O(3) quantum rotors on the nbo net

Each site of the infinite nbo net (the face and edge centres of a cubic lattice, with square-planar bonds) has a unit vector n with 3 components, whose squared angular momentum L² has levels l(l + 1). A site has 4 neighbours.
H = ½ Σ L_i² − 5 Σ_⟨ij⟩ n_i·n_j.
Bound the ground-state energy per site, e.

Bounds are rounded outwards (lower ones down, upper ones up). Gaps come from the printed bounds.

Write the coupling as −10n·γn, where the matrix γ has 1/4 on bonds. Then −1 ≤ γ ≤ 1, and dropping L² gives e ≥ −10. Next give each bond the share |γ_ij| of its ends' kinetic energy. Its ground state is rotation invariant, and there it is |γ_ij| times the pendulum L² − 20 cos θ, with cos θ = n_i·n_j, which is tridiagonal on the zonal harmonics C_l, since cos θ C_l = ((l + 1)C_(l+1) + l C_(l−1))/(2l + 1). Its off-diagonal entries are negative, so putting any positive numbers in place of the C_l bounds it by the least ratio of a row's value to its C_l. Successive ratios C_l/C_(l−1) = 0.709, 0.509, 0.373, 0.28, 0.217, 0.204, 1, 1, … give at least −14.2. The shares add up to ½ per site, so e ≥ −7.100.

Completing a square gives L_i² ≥ div F_i − F_i² for any tangent field F_i. For a matrix B = b(γ), let F_i be the part of (Bn)_i tangent to the sphere, and s = n_i·(Bn)_i. Then L_i² ≥ 2(B_ii − s) + s² − (Bn)_i², and s² − 2s ≥ −1. What is left of H is a quadratic form in unit vectors, which its extreme eigenvalue bounds, so
e ≥ tr b − 1/2 − ½ max(b² + 20γ),
with the trace taken per site and the maximum over −1 ≤ γ ≤ 1. Closed walks give tr γ² = 4/4² = 1/4, tr γ⁴ = 28/4⁴ and tr γ⁶ = 248/4⁶, while tr γ = tr γ³ = tr γ⁵ = 0.
b = 3.46 − 2.89γ has tr b = 3.46 and b² + 20γ = 11.9716 + 0.0012γ + 8.3521γ² ≤ 20.325, so e ≥ −7.203.
b = 4.42 − 2.71γ − 1.46γ² has tr b = 4.055 and b² + 20γ = 19.5364 − 3.9564γ − 5.5623γ² + 7.9132γ³ + 2.1316γ⁴ ≤ 20.064, so e ≥ −6.477.
b = 4.47 − 2.23γ − 1.24γ² − 0.86γ³ has tr b = 4.16 and b² + 20γ = 19.9809 + 0.0638γ − 6.1127γ² − 2.158γ³ + 5.3732γ⁴ + 2.1328γ⁵ + 0.7396γ⁶ ≤ 20.02, so e ≥ −6.350.
The spherical model's b = √(20 − 20γ) has tr b ≥ 4.3018 by Gauss quadrature, so e ≥ −6.199, which is the spin-wave energy less 1/2.

From above, independent rotors with |ψ|² = exp(κ cos θ) have ⟨cos θ⟩ = m(κ) = coth κ − 1/κ and energy ¼κm − 10m². At κ = 8.4, m = 0.88095 and e ≤ −5.910. The bound from a Jastrow state, |ψ|² = exp(−0.32 × potential energy), is only −1.771.

The table collects the lower bounds, by the degree of b. Gaps to −5.910 are relative to the best trial state's zero-point energy, −5.910 + 10 = 4.090.
method | e ≥ | gap | seconds
single bonds | −7.100 | 29% | –
degree 1 | −7.203 | 32% | 0.004
degree 2 | −6.477 | 14% | 0.007
degree 3 | −6.350 | 11% | 0.01
degree 5 | −6.231 | 7.8% | 0.02
degree 8 | −6.206 | 7.2% | 0.06
square root | −6.199 | 7.1% | 0.1
So −6.199 ≤ e ≤ −5.910. Second-order perturbation theory gives −(2 × 25)/6 ≈ −8.333, below the proved floor. Spin waves give −10 + 4.302 ≈ −5.70, above a trial state.

With the coupling scaled, and the better lower bound's gap relative to the size of the upper bound:
factor | e ≥ (bonds) | e ≥ (square root) | e ≤ | state | gap
1/8 | −0.408 | −0.230 | −0.100 | Jastrow | 130%
1/4 | −1.184 | −0.850 | −0.660 | product | 29%
1/2 | −3.026 | −2.459 | −2.224 | product | 11%
2 | −15.79 | −14.42 | −14.05 | product | 2.6%
4 | −33.96 | −31.90 | −31.43 | product | 1.5%
16 | −147.66 | −143.30 | −142.48 | product | 0.58%